Diffusion coefficient of a generalized exclusion process with up to 3 particles a site

Each site of an infinite chain holds 0 to 3 particles. Strings of adjacent sites change at these rates:
10 ⇌ 01: 3 both ways
11 ⇌ 02: 2 both ways
12 ⇌ 03: 2 both ways
20 ⇌ 11: 2 both ways
21 ⇌ 12: 1 both ways
22 ⇌ 13: 3 both ways
30 ⇌ 21: 2 both ways
31 ⇌ 22: 3 both ways
32 ⇌ 23: 4 both ways
In equilibrium the sites are independent, and 0, 1, 2, 3 have probabilities 1/4, 1/4, 1/4, 1/4. Particles are conserved, so there is no gap: if nothing else is conserved, hydrodynamics predicts that a wave of small wave number k relaxes at the rate Dk². Bound the Green–Kubo coefficient D.

Bounds are rounded outwards (lower ones down, upper ones up). Percentages come from the printed bounds, and the one after “at least” is rounded down.

The density is 3/2, and the particle number's variance per site is χ = 5/4. By the Varadhan–Spohn formula, Dχ is the infimum of ΣPc(d + δG)². The sum is over the forward moves, of probability P, rate c and particle displacement d, and δG is the change in any weighted count G of local patterns. G = 0 gives Dχ ≤ (1/16)(3) + (1/16)(2) + (1/16)(2) + (1/16)(2) + (1/16) + (1/16)(3) + (1/16)(2) + (1/16)(3) + (1/16)(4) = 11/8, so D ≤ 11/10.

Upper bounds. Let N count a pattern, with * for any site. Scaling one count optimally removes b²/A, where b = ΣPc·d·δG and A = ΣPc·δG². For G = N(13) − N(31), the flux Pc splits by (d, δG) as (1, −2): 5/256, (1, −1): 15/64, (1, 0): 47/64, (1, 1): 3/8, (1, 2): 3/256. The distinct gains from a pattern of up to 2 sites that contains no 0, alone or less its mirror image:
G | b | A | D ≤
N(13) | 1/16 | 69/128 | 1.095
N(23) | 1/16 | 49/128 | 1.092
N(13) − N(31) | 1/8 | 47/64 | 1.083
N(23) − N(32) | 1/8 | 101/128 | 1.085
Together, N(13) − N(31) and N(23) − N(32) have A = [[94,−60], [−60,101]]/128 and b = (1/8, 1/8). The weights −A⁻¹b = (−184/421, −176/421) remove b·A⁻¹b, and give D ≤ 1.015.

Lower bounds. Take other reversible rates a, of either sign, on the same moves, such that forward minus backward rates in a window equal h(window less its last site) − h(window less its first). Then ΣPa·δG = 0 for every G, and Cauchy–Schwarz gives Dχ ≥ (ΣPad)²/Σ(Pa²/c).
With each rule padded to 2 sites, take a = 5 for 10→01, 2 for 11→02, 8 for 12→03, 2 for 20→11, 5 for 21→12, 3 for 22→13, 8 for 30→21, 3 for 31→22, 6 for 32→23. Then h = 5[1] + 2[2] + 8[3], where brackets test a pattern. So Dχ ≥ (21/8)²/(349/48), and D ≥ 0.7581.

Optimizing over all patterns, or all such rates, within a window:
sites | independent choices of a | D ≥ | D ≤ | seconds
2 | 3 | 0.7583 | 1.015 | <0.01
3 | 3 | 0.7583 | 1.009 | 0.05
4 | 24 | 0.9903 | 1.008 | 1
5 | 78 | 0.9953 | – | 1

So 0.9953 ≤ D ≤ 1.008, a width of 1.3% of the upper bound. The uncorrelated estimate G = 0 is too high by at least 9.1%. With the same rates at other densities (a on 4 sites, G on 3):
density | bound from G = 0 | D ≥ | D ≤
51/410 | 2.234 | 2.229 | 2.231
9/20 | 1.432 | 1.389 | 1.396
51/20 | 1.870 | 1.822 | 1.833
1179/410 | 3.009 | 3.003 | 3.005